Bounds on the spin states of ions of spin 1/2 and 1 joined by two ligands at 95°

The cluster has seven orbitals and 11 electrons, with model parameters in eV:
- ion A: orbital d₁ at ε = −5; U = 8
- ligands L and M: orbitals x and y at ε = −6; U = 3, J = 0.6
- ion B: orbitals d₁ and d₂ at ε = −11; U = 8, J = 1
Each atom has Σ εᵢnᵢ + U Σ nᵢ↑nᵢ↓, plus Kanamori's (U − 5J/2)nᵢnⱼ − 2J Sᵢ·Sⱼ + J(c†ᵢ↑c†ᵢ↓cⱼ↓cⱼ↑ + h.c.) for each pair of its orbitals. The hopping −t Σσ (c†ᵢσ cⱼσ + h.c.) has t = 0.44 for A(d₁)–L(x) and A(d₁)–M(x); t = −0.44 for B(d₁)–L(x) and B(d₁)–M(x); t = 0.41 for A(d₁)–L(y), B(d₁)–L(y), A(d₁)–M(y) and B(d₁)–M(y); t = −0.1 for A(d₁)–B(d₁).

E(S) is this finite model's lowest energy with total spin S, measured from −46 eV, the rounded minimum without hopping. Which spin is lowest, and how much of the Hilbert space does a proof need?

Bounds are rounded outwards (lower ones down, upper ones up, after a tiny safety margin that can shift even round values). Unless stated otherwise, differences and percentages come from the printed numbers.

Write n(s) for an atom with n electrons and spin s. The atomic multiplets used below are
- A: 0(0) at 0; 1(1/2) at −5; 2(0) at −2
- L and M: 2(1) at −10.8; 2(0) at −9.6 and −8.4; 3(1/2) at −12; 4(0) at −12
- B: 1(1/2) at −11; 2(1) at −17; 2(0) at −15; 3(1/2) at −14

Sort the states of spin S into classes by the multiplet on each atom, merging classes that differ by a symmetry of the bond pattern. If a state's parts have lengths xₖ, then ⟨H⟩ ≥ Σ fₖxₖ² − 2Σ τₖₗxₖxₗ, where fₖ is class k's atomic energy and τₖₗ, for l < k, is the norm of the hopping between two classes. So this comparison matrix's lowest eigenvalue bounds E(S) from below. H also conserves the parity of the electron count in each of {A(d₁), L(x), L(y), M(x), M(y), B(d₁)} and B(d₂), so each parity sector can have its own matrix, and E(S) is at least the least of their bounds. Numerically a lowest state lies in (even, odd) for S = 1/2 and 3/2. There the matrix has 11 classes for S = 1/2 and five classes for S = 3/2.

class | A L M B | f | τ to earlier rows, S = 1/2 | τ to earlier rows, S = 3/2 | x² at the bound, S = 1/2 | true weight
1 | 1(1/2) 4(0) 4(0) 2(1) | 0 | – | – | 0.804 | 0.876
2 | 1(1/2) 4(0) 4(0) 2(0) | 2 | – | no such state | 0.015 | <10⁻⁵
3 | 1(1/2) 4(0) 3(1/2) 3(1/2) | 3 | 0.851 to 1, 0.851 to 2 | 0.851 to 1 | 0.095 | 0.060
4 | 2(0) 4(0) 3(1/2) 2(1) | 3 | 0.851 to 1, 0.100 to 3 | 0.851 to 1, 0.100 to 3 | 0.070 | 0.060
5 | 2(0) 4(0) 3(1/2) 2(0) | 5 | 0.851 to 2, 0.100 to 3 | no such state | 0.002 | 0.00002
6 | 2(0) 3(1/2) 3(1/2) 3(1/2) | 6 | 0.851 to 3, 0.737 to 4, 0.737 to 5 | 0.851 to 3, 0.851 to 4 | 0.006 | 0.002
7 | 2(0) 4(0) 2(1) 3(1/2) | 7.2 | 0.601 to 3, 0.301 to 4, 0.521 to 5 | 0.601 to 3, 0.601 to 4 | 0.001 | 0.0004
8 | 0(0) 4(0) 4(0) 3(1/2) | 8 | 0.122 to 1, 0.0707 to 2, 1.20 to 3 | no such state | 0.003 | 0.0002
9 | 2(0) 4(0) 2(0) 3(1/2) | 8.4 | 0.601 to 3, 0.521 to 4, 0.301 to 5 | no such state | 0.001 | 0.0008
10 | 2(0) 4(0) 4(0) 1(1/2) | 9 | 0.122 to 1, 0.0707 to 2, 1.04 to 4, 0.601 to 5 | no such state | 0.002 | 0.0001
11 | 2(0) 4(0) 2(0) 3(1/2) | 9.6 | 0.601 to 3, 0.521 to 4, 0.301 to 5 | no such state | 0.001 | <10⁻⁵

With their entries unrounded, the matrices' lowest eigenvalues are at least −0.55674 and −0.47348. Next, keep all states below a cut in f. Alone they give an upper bound. Keeping their coupling to the rest, whose own block is replaced by floors from its comparison matrix, gives a lower bound. For S = 1/2 the cuts keep 1, 3, 32 and 72 of 112 states. The last row is a verified diagonalization, and the others took 0.2 s in all.

method | E(1/2) | E(3/2)
classes by charge alone | ≥ −0.76685 | ≥ −0.48087
classes by multiplet | ≥ −0.59957 | ≥ −0.48087
classes by multiplet and parity | ≥ −0.55674 | ≥ −0.47348
cut at 1 eV | [−0.557, 0.001] | [−0.474, 0.001]
cut at 3 eV | [−0.557, 0.001] | [−0.474, 0.001]
cut at 6 eV | [−0.44778, −0.42259] | [−0.44756, −0.42380]
cut at 10 eV | [−0.44778, −0.44777] | [−0.44756, −0.44755]
all states | [−0.447776, −0.447775] | [−0.447560, −0.447559]

For S = 1/2 the multiplet bound in the sector shown misses the last row's upper end by 0.108965 eV, or 24% of |E(1/2)|, which measures the gain from hopping. Making the true state's couplings between classes all negative accounts for 1% of the unrounded slack; that part is interference around loops of classes. The ground state is a doublet, and the quartet is 0.215 to 0.217 meV higher. Given its upper bound, the rows down to the cut at 6 eV already exclude the other spin shown.

With every hopping scaled, the bound by multiplet and parity and a numerical eigenvector give these brackets.

factor | E(1/2) | E(3/2) | width/|E(1/2)|
0.25 | [−0.03108, −0.03016] | [−0.03031, −0.02999] | 3.1%
0.5 | [−0.1285, −0.1186] | [−0.1211, −0.1182] | 8.3%
1.5 | [−1.325, −0.931] | [−1.017, −0.933] | 42%
2 | [−2.356, −1.520] | [−1.694, −1.525] | 55%